Frustrating spins 1/2 on a 10-site fragment of the body-centred cubic lattice

All 10 sites have spin s = 1/2. H = Σ J Sᵢ·Sⱼ over 14 bonds:
J = 2 on 1–2, 2–4, 3–5, 3–6, 5–8, 6–8, 7–9, 9–10
J = −1 on 1–3, 3–7, 4–8, 8–10
J = x on 3–4, 7–8
As x rises from 0, bound the first point x* at which the ground state's total spin changes.

Bounds are rounded outwards (lower ones down, upper ones up), and the intercepts and slopes of the states' lines are rounded up. Percentages come from the printed bounds.

Write H = A + xB. For x ≤ 0, Lieb–Mattis applies to the sublattices {1,3,4,7,8,10} and {2,5,6,9}, of spins 6×1/2 = 3 and 4×1/2 = 2, so S = 1. Let E be the lowest energy with S = 1, and F that of the other 5 sectors. Certified diagonalization (<0.1 s) gives, at x = 0:
S | multiplets | energy ≥ | slope ⟨B⟩ ≤
0 | 42 | −8.067 | 0.015
1 | 90 | −8.289 | 0.232
2 | 75 | −6.504 | 0.299
3 | 35 | −3.636 | 0.387
4 | 9 | −0.663 | 0.397
The one sector left out has energy ≥ 2.999.

Split B into solvable pieces:
  S₃·S₄ ≥ −(1/2)×(1/2 + 1) = −0.75; likewise S₇·S₈
So B ≥ −2×0.75 = −1.5. By Weyl, F ≥ −8.067 − 1.5x while E's state at x = 0 gives E ≤ −8.288 + 0.232x, so x* ≥ 0.221/1.732 ≥ 0.127.

E and F are concave, so they lie above their chords and below their states' lines ⟨A⟩ + x⟨B⟩. The spin holds while one of E's lines is under F's chords, and has changed once one of F's lines is under E's chords. A coarse scan first finds the spin changed at x = 1.5, so start there.
x = 1.5: E ≥ −8.183 with line −7.925 − 0.171x, and F ≥ −8.23 (S = 0) with line −7.874 − 0.236x.
  −8.288 + 0.232x minus F's chord is −0.221 at 0 and 0.29 at 1.5, so x* ≥ 1.5×0.221/0.511 ≥ 0.64.
  −7.874 − 0.236x minus E's chord is 0.415 at 0 and −0.045 at 1.5, so x* ≤ 1.5×0.415/0.46 ≤ 1.36.
x = 1: E ≥ −8.149 with line −8.168 + 0.021x, and F ≥ −8.133 (S = 0) with line −7.982 − 0.149x.
  [0, 1] is safe: at worst, at 1, −8.147 < −8.133.
  −8.168 + 0.021x minus F's chord is −0.014 at 1 and 0.0935 at 1.5, so x* ≥ 1 + 0.5×0.014/0.1075 ≥ 1.06.
  −7.982 − 0.149x minus E's chord is 0.018 at 1 and −0.0225 at 1.5, so x* ≤ 1 + 0.5×0.018/0.0405 ≤ 1.23.
x = 1.1: E ≥ −8.148 with line −8.134 − 0.011x, and F ≥ −8.149 (S = 0) with line −7.964 − 0.166x.
  −8.134 − 0.011x minus F's chord is −0.012 at 1 and 0.0029 at 1.1, so x* ≥ 1 + 0.1×0.012/0.0149 ≥ 1.080.
  −7.964 − 0.166x minus E's chord is 0.0014 at 1.1 and −0.03 at 1.5, so x* ≤ 1.1 + 0.4×0.0014/0.0314 ≤ 1.118.
x = 1.09: E ≥ −8.1475 with line −8.1382 − 0.0084x, and F ≥ −8.1469 (S = 0) with line −7.9667 − 0.1651x.
  [1, 1.09] is safe: at worst, at 1.09, −8.1473 < −8.1469.
  −8.1382 − 0.0084x minus F's chord is −0.000456 at 1.09 and 0.00156 at 1.1, so x* ≥ 1.09 + 0.01×0.000456/0.002016 ≥ 1.0922.
  −7.9667 − 0.1651x minus E's chord is 0.000841 at 1.09 and −0.00031 at 1.1, so x* ≤ 1.09 + 0.01×0.000841/0.001151 ≤ 1.0974.
x = 1.095: E ≥ −8.1476 with line −8.1364 − 0.0101x, and F ≥ −8.1477 (S = 0) with line −7.9658 − 0.166x.
  −8.1364 − 0.0101x minus F's chord is −0.000509 at 1.09 and 0.0002405 at 1.095, so x* ≥ 1.09 + 0.005×0.000509/0.0007495 ≥ 1.0933.
  −7.9658 − 0.166x minus E's chord is 0.00003 at 1.095 and −0.0004 at 1.1, so x* ≤ 1.095 + 0.005×0.00003/0.00043 ≤ 1.0954.

So 1.0933 ≤ x* ≤ 1.0954. The width is 0.19% of the lower end, and Weyl's bound reached 12% of that end. To first order in x, S = 0 would cross at (−8.067 + 8.289)/(0.232 − 0.015) ≈ 1.02. Classical spins start to cant near 1.00. Further diagonalization finds a ground state with S = 0 at x = 1.1, 1.5 and 2; S = 1 at x = 3, 5 and 10.